Temple–Kato bounds from the top down for a sextic potential in two dimensions

(a) A particle in two dimensions has H = −∇² + V with V = r⁶ (ħ²/2m = 1). E₀ < E₁ < … are its levels among radial states. Starting from a crude lower bound on E₂, enclose E₁ and then E₀.
(b) E₀ < E₁ < … are its levels with angular momentum ℓ = 2. The rest is as in (a).

Bounds are rounded outwards (lower ones down, upper ones up), and energy variances are rounded up. Gaps and percentages come from the rounded numbers as printed.

(a) Here ∇²ψ = ψ″ + ψ′/r, with weight r.

The harmonic potential V₀ = 9r² has levels eₙ = 3(4n + 2). Since
  V − V₀ + 32/3 = r⁶ − 9r² + 32/3 = r²(r² − 2)² + 4(r² − 13/8)² + 5/48 ≥ 0
min–max gives E₂ ≥ 30 − 32/3 = 58/3.

Write η for a state's mean energy and σ² for its variance. For χ = (r² − 1/2)φ with φ = e^(−3r²/2), (H − 12)χ = (r⁸ − r⁶/2 − 9r⁴ + 21r²/2 − 1)φ. Averaging over the normalized φ², ⟨rⁿ⁺²⟩/⟨rⁿ⟩ = (n + 2)/6, so ⟨r²⟩ = 1/3, ⟨r⁴⟩ = 2/9, ⟨r⁶⟩ = 2/9, ⟨r⁸⟩ = 8/27, ⟨r¹⁰⟩ = 40/81, ⟨r¹²⟩ = 80/81, ⟨r¹⁴⟩ = 560/243 and ⟨r¹⁶⟩ = 4480/729. Then
  ‖χ‖² = ⟨r⁴ − r² + 1/4⟩ = 2/9 − 1/3 + 1/4 = 5/36
  (χ, (H − 12)χ) = ⟨r¹⁰ − r⁸ − 35r⁶/4 + 15r⁴ − 25r²/4 + 1/2⟩ = 40/81 − 8/27 − 35/18 + 10/3 − 25/12 + 1/2 = 1/324
  ‖(H − 12)χ‖² = ⟨r¹⁶ − r¹⁴ − 71r¹²/4 + 30r¹⁰ + 137r⁸/2 − 188r⁶ + 513r⁴/4 − 21r² + 1⟩ = 4480/729 − 560/243 − 1420/81 + 400/27 + 548/27 − 376/9 + 57/2 − 7 + 1 = 3125/1458
so η₁ = 12 + (1/324)/(5/36) = 541/45 and σ₁² = (3125/1458)/(5/36) − (1/45)² < 15.5. As (H − E₁)(H − 58/3) ≥ 0, E₁ ≥ 541/45 − 15.5/(58/3 − 541/45) > 9.902.

Now E₁ ≥ 29/3 serves in Temple's inequality for the lowest level. For ψ = (1 + r²)φ with φ = e^(−3r²/2), (H − 3)ψ = (r⁸ + r⁶ − 9r⁴ + 6r² − 1)φ. With the same moments,
  ‖ψ‖² = ⟨r⁴ + 2r² + 1⟩ = 2/9 + 2/3 + 1 = 17/9
  (ψ, (H − 3)ψ) = ⟨r¹⁰ + 2r⁸ − 8r⁶ − 3r⁴ + 5r² − 1⟩ = 40/81 + 16/27 − 16/9 − 2/3 + 5/3 − 1 = −56/81
  ‖(H − 3)ψ‖² = ⟨r¹⁶ + 2r¹⁴ − 17r¹² − 6r¹⁰ + 91r⁸ − 110r⁶ + 54r⁴ − 12r² + 1⟩ = 4480/729 + 1120/243 − 1360/81 − 80/27 + 728/27 − 220/9 + 12 − 4 + 1 = 1837/729
so η = 3 + (−56/81)/(17/9) = 403/153 and σ² = (1837/729)/(17/9) − (56/153)² < 1.21. Thus E₀ ≥ 403/153 − 1.21/(29/3 − 403/153) > 2.461.

Since E₀ ≤ 403/153, also (H − 403/153)(H − E₁) ≥ 0, and χ gives Kato's E₁ ≤ 541/45 + 15.5/(541/45 − 403/153) < 13.674.

So 2.461 ≤ E₀ ≤ 2.634, a gap of 6.6% of the zero-point energy. Numerically (uncertified) E₀ ≈ 2.6094. On the same scale the lower bound misses it by 5.7%, and the upper by 0.94%. The interval 9.902 ≤ E₁ ≤ 13.674, around the numerical 11.9469, is 40% of the numerical spacing.

(b) Writing ψ = r²e^(2iθ)f(r) makes f a radial function in 6 dimensions, with ∇²f = f″ + 5f′/r and weight r⁵.

The harmonic potential V₀ = 9r² has levels eₙ = 3(4n + 6). Since
  V − V₀ + 32/3 = r⁶ − 9r² + 32/3 = r²(r² − 2)² + 4(r² − 13/8)² + 5/48 ≥ 0
min–max gives E₂ ≥ 42 − 32/3 = 94/3.

For χ = (r² − 1)φ with φ = e^(−2r²), (H − 26)χ = (r⁸ − r⁶ − 16r⁴ + 30r² − 10)φ. Averaging over the normalized φ², ⟨rⁿ⁺²⟩/⟨rⁿ⟩ = (n + 6)/8, so ⟨r²⟩ = 3/4, ⟨r⁴⟩ = 3/4, ⟨r⁶⟩ = 15/16, ⟨r⁸⟩ = 45/32, ⟨r¹⁰⟩ = 315/128, ⟨r¹²⟩ = 315/64, ⟨r¹⁴⟩ = 2835/256 and ⟨r¹⁶⟩ = 14175/512. Then
  ‖χ‖² = ⟨r⁴ − 2r² + 1⟩ = 3/4 − 3/2 + 1 = 1/4
  (χ, (H − 26)χ) = ⟨r¹⁰ − 2r⁸ − 15r⁶ + 46r⁴ − 40r² + 10⟩ = 315/128 − 45/16 − 225/16 + 69/2 − 30 + 10 = 11/128
  ‖(H − 26)χ‖² = ⟨r¹⁶ − 2r¹⁴ − 31r¹² + 92r¹⁰ + 176r⁸ − 940r⁶ + 1220r⁴ − 600r² + 100⟩ = 14175/512 − 2835/128 − 9765/64 + 7245/32 + 495/2 − 3525/4 + 915 − 450 + 100 = 5435/512
so η₁ = 26 + (11/128)/(1/4) = 843/32 and σ₁² = (5435/512)/(1/4) − (11/32)² < 42.4. As (H − E₁)(H − 94/3) ≥ 0, E₁ ≥ 843/32 − 42.4/(94/3 − 843/32) > 17.84.

Now E₁ ≥ 53/3 serves in Temple's inequality for the lowest level. For f = (1 + 2r²)φ with φ = e^(−2r²), (H − 11)f = (2r⁸ + r⁶ − 32r⁴ + 42r² − 11)φ. With the same moments,
  ‖f‖² = ⟨4r⁴ + 4r² + 1⟩ = 3 + 3 + 1 = 7
  (f, (H − 11)f) = ⟨4r¹⁰ + 4r⁸ − 63r⁶ + 52r⁴ + 20r² − 11⟩ = 315/32 + 45/8 − 945/16 + 39 + 15 − 11 = −19/32
  ‖(H − 11)f‖² = ⟨4r¹⁶ + 4r¹⁴ − 127r¹² + 104r¹⁰ + 1064r⁸ − 2710r⁶ + 2468r⁴ − 924r² + 121⟩ = 14175/128 + 2835/64 − 40005/64 + 4095/16 + 5985/4 − 20325/8 + 1851 − 693 + 121 = 2627/128
so η = 11 + (−19/32)/7 = 2445/224 and σ² = (2627/128)/7 − (19/224)² < 2.93. Thus E₀ ≥ 2445/224 − 2.93/(53/3 − 2445/224) > 10.48.

Since E₀ ≤ 2445/224, also (H − 2445/224)(H − E₁) ≥ 0, and χ gives Kato's E₁ ≤ 843/32 + 42.4/(843/32 − 2445/224) = 125677/4320 < 29.10.

So 10.48 ≤ E₀ ≤ 10.92, a gap of 4.1% of the height above the bottom of the well. Numerically (uncertified) E₀ ≈ 10.822. On the same scale the lower bound misses it by 3.2%, and the upper by 0.91%. The interval 17.84 ≤ E₁ ≤ 29.10, around the numerical 24.616, is 82% of the numerical spacing.